Two-electron density-matrix bounds for As₂, (6e, 6o)

The bond length is set to 2.09 Å. H is the Coulomb Hamiltonian of 6 electrons in the 6 natural orbitals of a ¹Ag CASSCF/cc-pVDZ solution, with 30 inner orbitals (8 ag, 1 b₁g, 3 b₂g, 3 b₃g, 1 au, 8 b₁u, 3 b₂u, 3 b₃u) kept full. This finite model is defined by its integrals in double precision, and its lower bounds say nothing about the continuum.

Orbitals (D2h labels; main atomic weights):
1 (ag): σ; As 4p 97%
2 (b₂u), 3 (b₃u): π; As 4p 99%
4 (b₂g), 5 (b₃g): π*; As 4p 99%
6 (b₁u): σ*; As 4p 73%, As 4s 21%

The determinant Φ with occupations |222000⟩ lies at −4468.3460 hartree. E is H's lowest singlet eigenvalue, in millihartree (mEh) from there, and −E will be called the correlation energy. How closely does each positivity condition bound E, and what does it forbid?

Energy bounds are rounded outwards (lower ones down, upper ones up). The gaps and percentages that follow come from the printed numbers, and are rounded down where marked ≥.

⟨H⟩ is linear in the one- and two-electron density matrices (the moments), so its minimum under conditions that every state obeys is a lower bound, here certified in interval arithmetic. The minimizing moments are called the optimum. With annihilators a, occupations n = a†a and their total N, ⟨B†B⟩ ≥ 0 for any linear combination B of monomials aa (D), a†a† (Q) or a†a (G). For aaa (T1) or a†aa (T2), the three-electron terms cancel in ⟨B†B + BB†⟩ ≥ 0. The moments are spin-invariant, and obey the sum rules ⟨X(N − 6)⟩ = ⟨XS_z⟩ = 0 for X = 1 or a†a. So the 6 electrons form 6 singlet and 9 triplet pairs, as do the 6 holes. The 75 distinct moments fill blocks of these sizes.
operators | Ag | B₁g | B₂g | B₃g | Au | B₁u | B₂u | B₃u
D, Q, spin 0 | 6 | 2 | 2 | 2 | 2 | 3 | 2 | 2
D, Q, spin 1 | 0 | 2 | 2 | 2 | 2 | 3 | 2 | 2
G, spin 0 | 6 | 4 | 4 | 4 | 4 | 6 | 4 | 4
G, spin 1 | 6 | 4 | 4 | 4 | 4 | 6 | 4 | 4
T1, spin 1/2 | 9 | 8 | 9 | 9 | 8 | 9 | 9 | 9
T1, spin 3/2 | 2 | 4 | 2 | 2 | 4 | 2 | 2 | 2
T2, spin 1/2 | 28 | 24 | 28 | 28 | 24 | 28 | 28 | 28
T2, spin 3/2 | 11 | 12 | 11 | 11 | 12 | 11 | 11 | 11

H couples Φ by V = 92 mEh to a function with occupations |220200⟩ that lies Δ = 348 above it, so those two alone reach about Δ/2 − √(V² + Δ²/4) = −23. Full CI (32 ¹Ag functions) gives a state Ψ with the leading weights |222000⟩ 0.887, |220200⟩ 0.029, |202020⟩ 0.029, |211110⟩ 0.026, |121101⟩ 0.0089, |112011⟩ 0.0089 and occupations 1.970, 1.895, 1.895, 0.105, 0.105, 0.031. Ψ proves E ≤ −84.307 and is numerically exact, so a lower bound's gap to that is its own slack. Among cheaper upper bounds, CISD (16 functions) gives −76.1 and CISDTQ (31 functions) gives −84.09.

In the ladder, Pauli caps each spin orbital at one electron. An eigenvalue is the least value of a condition's mean square over B with coefficients of norm 1, and the last column has those below −10⁻⁵ of the next two conditions, at each optimum.
conditions | E ≥ | gap | gap over −E | seconds | eigenvalues
D | −605 | 520.693 | 618% | 0.05 | Q −1.0, G −2.8
D+Pauli | −588 | 503.693 | 597% | 0.05 | Q −0.80, G −2.3
DQ | −492 | 407.693 | 484% | 0.07 | G −1.5, T1 −0.35
DG | −90.50 | 6.193 | 7.3% | 0.09 | Q −0.054, T1 −0.048
DQG | −88.36 | 4.053 | 4.8% | 0.2 | T1 −0.0040, T2 −0.0075
DQG+T1 | −87.20 | 2.893 | 3.4% | 0.2 | T2 −0.0038
DQG+T2 | −85.137 | 0.830 | 0.98% | 0.3 | –
DQG+T1+T2 | −85.137 | 0.830 | 0.98% | 0.4 | –

D alone lets orbital 1 [σ] hold 2.56 electrons, and Pauli closes 3.3% of the D gap.

The D+Pauli optimum violates Q, for example on orbitals 1 [σ] and 2 [π]. Take B₁ = a†₁↑a†₁↓ and B₂ = a†₂↑a†₂↓.
rounded mean of | Ψ | D+Pauli
B₁†B₁ = (1−n₁↑)(1−n₁↓) = 1 − n₁↑ − n₁↓ + n₁↑n₁↓ | 0.005 | 1.000
B₂†B₂ = (1−n₂↑)(1−n₂↓) = 1 − n₂↑ − n₂↓ + n₂↑n₂↓ | 0.034 | 1.000
B₁†B₂ = a₁↓a₁↑a†₂↑a†₂↓ = a†₂↑a†₂↓a₁↓a₁↑ | 0.003 | −1.704
In the last column the cross term's size exceeds the Cauchy–Schwarz limit √(1.000×1.000) = 1.000. For B = B₁ + B₂, ⟨B†B⟩ = 1.000 + 1.000 − 2×1.704 = −1.408, against 0.045 in Ψ. In all, Q closes 19% of the D+Pauli gap. Imposing this 2×2 block alone gives E ≥ −584, or 4.2% of the gain from Q. All of Q on these 2 orbitals gives E ≥ −578, or 10% of that gain.

The DQ optimum violates G, for example on orbitals 1 [σ], 2 [π], 5 [π*] and 6 [σ*]. Take B₁ = a†₅↑a₂↑, B₂ = a†₂↓a₅↓ and B₃ = a†₁↑a₆↑.
rounded mean of | Ψ | DQ
B₁†B₁ = n₂↑(1−n₅↑) = n₂↑ − n₂↑n₅↑ | 0.943 | 0.810
B₂†B₂ = (1−n₂↓)n₅↓ = n₅↓ − n₂↓n₅↓ | 0.048 | 0.190
B₃†B₃ = (1−n₁↑)n₆↑ = n₆↑ − n₁↑n₆↑ | 0.014 | 0.182
B₁†B₂ = a†₂↑a₅↑a†₂↓a₅↓ = a†₂↑a†₂↓a₅↓a₅↑ | −0.174 | −0.396
B₁†B₃ = a†₂↑a₅↑a†₁↑a₆↑ = −a†₁↑a†₂↑a₆↑a₅↑ | −0.036 | −0.383
B₂†B₃ = a†₅↓a₂↓a†₁↑a₆↑ = −a†₁↑a†₅↓a₆↑a₂↓ | 0.014 | −0.011
For B = B₁ + B₂ + B₃, the last column gives ⟨B†B⟩ = 0.810 + 0.190 + 0.182 − 2×0.396 − 2×0.383 − 2×0.011 = −0.398, against 0.613 in Ψ. In all, G closes 99.0% of the DQ gap. Imposing this 3×3 block alone gives E ≥ −471, or 5.2% of the gain from G. All of G on these 4 orbitals gives E ≥ −363, or 32% of that gain.

The DG optimum violates Q, for example on orbitals 2 [π] and 5 [π*]. Take B₁ = a†₅↑a†₅↓ and B₂ = a†₂↑a†₂↓.
rounded mean of | Ψ | DG
B₁†B₁ = (1−n₅↑)(1−n₅↓) = 1 − n₅↑ − n₅↓ + n₅↑n₅↓ | 0.929 | 0.930
B₂†B₂ = (1−n₂↑)(1−n₂↓) = 1 − n₂↑ − n₂↓ + n₂↑n₂↓ | 0.034 | 0.035
B₁†B₂ = a₅↓a₅↑a†₂↑a†₂↓ = a†₂↑a†₂↓a₅↓a₅↑ | −0.174 | −0.198
In the last column the cross term's size exceeds the Cauchy–Schwarz limit √(0.930×0.035) = 0.180. For B = B₁ + 4B₂, ⟨B†B⟩ = 0.930 + 16×0.035 − 8×0.198 = −0.094, against 0.081 in Ψ. In all, Q closes 35% of the DG gap. Imposing this 2×2 block alone gives E ≥ −90.40, or 4.7% of the gain from Q. All of Q on these 2 orbitals gives E ≥ −90.40, or 4.7% of that gain.

The DQG optimum violates T1, for example on orbitals 1 [σ], 2, 3 [π], 4, 5 [π*] and 6 [σ*]. Take B₁ = a₆↓a₃↑a₁↑, B₂ = a₅↓a₃↑a₂↑ and B₃ = a₄↑a₃↓a₃↑ (braces are anticommutators).
rounded mean of | Ψ | DQG
{B₁†, B₁} = n₁↑n₃↑n₆↓ + (1−n₁↑)(1−n₃↑)(1−n₆↓) = 1 − n₁↑ − n₃↑ − n₆↓ + n₁↑n₃↑ + n₁↑n₆↓ + n₃↑n₆↓ | 0.0073 | 0.0068
{B₂†, B₂} = n₂↑n₃↑n₅↓ + (1−n₂↑)(1−n₃↑)(1−n₅↓) | 0.0076 | 0.0041
{B₃†, B₃} = n₃↑n₃↓n₄↑ + (1−n₃↑)(1−n₃↓)(1−n₄↑) | 0.0015 | 0.0006
{B₁†, B₂} = [n₃↑ + (1−n₃↑)]a†₁↑a†₆↓a₅↓a₂↑ = a†₁↑a†₆↓a₅↓a₂↑ | −0.0016 | −0.0032
{B₁†, B₃} = −[n₃↑ + (1−n₃↑)]a†₁↑a†₆↓a₄↑a₃↓ = −a†₁↑a†₆↓a₄↑a₃↓ | −0.0010 | −0.0026
{B₂†, B₃} = −[n₃↑ + (1−n₃↑)]a†₂↑a†₅↓a₄↑a₃↓ = −a†₂↑a†₅↓a₄↑a₃↓ | −0.0017 | −0.0019
For B = B₁ + B₂ + B₃, the last column gives ⟨B†B + BB†⟩ = 0.0068 + 0.0041 + 0.0006 − 2×0.0032 − 2×0.0026 − 2×0.0019 = −0.0039, against 0.0078 in Ψ. In all, T1 closes 29% of the DQG gap. Imposing this 3×3 block alone gives E ≥ −88.30, or 5.2% of the gain from T1.

The DQG optimum violates T2, for example on orbitals 1 [σ], 2, 3 [π] and 6 [σ*]. Take B₁ = a†₂↓a₂↑a₁↑, B₂ = a†₃↓a₃↑a₁↑ and B₃ = a†₆↓a₆↑a₁↑.
rounded mean of | Ψ | DQG
{B₁†, B₁} = n₁↑n₂↑(1−n₂↓) + (1−n₁↑)(1−n₂↑)n₂↓ = n₂↓ + n₁↑n₂↑ − n₁↑n₂↓ − n₂↑n₂↓ | 0.0155 | 0.0163
{B₂†, B₂} = n₁↑n₃↑(1−n₃↓) + (1−n₁↑)(1−n₃↑)n₃↓ | 0.0155 | 0.0163
{B₃†, B₃} = n₁↑n₆↑(1−n₆↓) + (1−n₁↑)(1−n₆↑)n₆↓ | 0.0021 | 0.0008
{B₁†, B₂} = [n₁↑ + (1−n₁↑)]a†₂↑a†₃↓a₃↑a₂↓ = a†₂↑a†₃↓a₃↑a₂↓ | −0.0102 | −0.0146
{B₁†, B₃} = [n₁↑ + (1−n₁↑)]a†₂↑a†₆↓a₆↑a₂↓ = a†₂↑a†₆↓a₆↑a₂↓ | 0.0016 | 0.0020
{B₂†, B₃} = [n₁↑ + (1−n₁↑)]a†₃↑a†₆↓a₆↑a₃↓ = a†₃↑a†₆↓a₆↑a₃↓ | 0.0016 | 0.0020
For B = B₁ + B₂ − B₃, the last column gives ⟨B†B + BB†⟩ = 0.0163 + 0.0163 + 0.0008 − 2×0.0146 − 2×0.0020 − 2×0.0020 = −0.0038, against 0.0063 in Ψ. In all, T2 closes 80% of the DQG gap. Imposing this 3×3 block alone gives E ≥ −88.25, or 3.4% of the gain from T2. All of T2 on these 4 orbitals gives E ≥ −88.22, or 4.3% of that gain.

The DQG+T1 optimum violates T2, for example on orbitals 3 [π], 4, 5 [π*] and 6 [σ*]. Take B₁ = a†₆↓a₆↑a₄↑, B₂ = a†₃↓a₄↑a₃↑ and B₃ = a†₅↓a₅↑a₄↑.
rounded mean of | Ψ | DQG+T1
{B₁†, B₁} = n₄↑n₆↑(1−n₆↓) + (1−n₄↑)(1−n₆↑)n₆↓ = n₆↓ + n₄↑n₆↑ − n₄↑n₆↓ − n₆↑n₆↓ | 0.00755 | 0.00804
{B₂†, B₂} = n₃↑(1−n₃↓)n₄↑ + (1−n₃↑)n₃↓(1−n₄↑) | 0.00712 | 0.00740
{B₃†, B₃} = n₄↑n₅↑(1−n₅↓) + (1−n₄↑)(1−n₅↑)n₅↓ | 0.00795 | 0.00702
{B₁†, B₂} = −[n₄↑ + (1−n₄↑)]a†₃↓a†₆↑a₆↓a₃↑ = −a†₃↓a†₆↑a₆↓a₃↑ | −0.00158 | −0.00208
{B₁†, B₃} = [n₄↑ + (1−n₄↑)]a†₅↓a†₆↑a₆↓a₅↑ = a†₅↓a†₆↑a₆↓a₅↑ | −0.00263 | −0.00302
{B₂†, B₃} = −[n₄↑ + (1−n₄↑)]a†₃↑a†₅↓a₅↑a₃↓ = −a†₃↑a†₅↓a₅↑a₃↓ | −0.00415 | −0.00590
For B = B₁ + 2B₂ + 2B₃, the last column gives ⟨B†B + BB†⟩ = 0.00804 + 4×0.00740 + 4×0.00702 − 4×0.00208 − 4×0.00302 − 8×0.00590 = −0.00188, against 0.01779 in Ψ. In all, T2 closes 71% of the DQG+T1 gap. Imposing this 3×3 block alone gains next to nothing. All of T2 on these 4 orbitals gives E ≥ −87.17, or 1.5% of the gain from T2.

The optima's moments, here and above, are uncertified. In this selection, n with no arrow counts both spins, and S is an orbital's spin.
rounded mean of | Ψ | DQG+T1+T2 | DQG+T1 | DQG | DQ
n₁ | 1.970 | 1.969 | 1.967 | 1.966 | 1.636
n₂, n₃ | 1.895 | 1.891 | 1.889 | 1.881 | 1.620
n₄, n₅ | 0.105 | 0.108 | 0.111 | 0.119 | 0.380
n₆ | 0.031 | 0.031 | 0.033 | 0.034 | 0.364
a†₅↑a†₅↓a₂↓a₂↑ | −0.174 | −0.176 | −0.181 | −0.191 | −0.396
a†₆↑a†₆↓a₁↓a₁↑ | −0.065 | −0.066 | −0.069 | −0.077 | −0.394
a†₄↑a†₄↓a₂↓a₂↑ | −0.023 | −0.022 | −0.022 | −0.019 | −0.003
S₂·S₅ | −0.017 | −0.016 | −0.018 | −0.015 | 0.000
S₂·S₃ | −0.015 | −0.017 | −0.018 | −0.022 | 0.000

So −85.137 ≤ E ≤ −84.307. CISD provably holds at least 76.1/88.36 ≥ 86.1% of the correlation energy by DQG, and 76.1/85.137 ≥ 89.3% by DQG+T1+T2.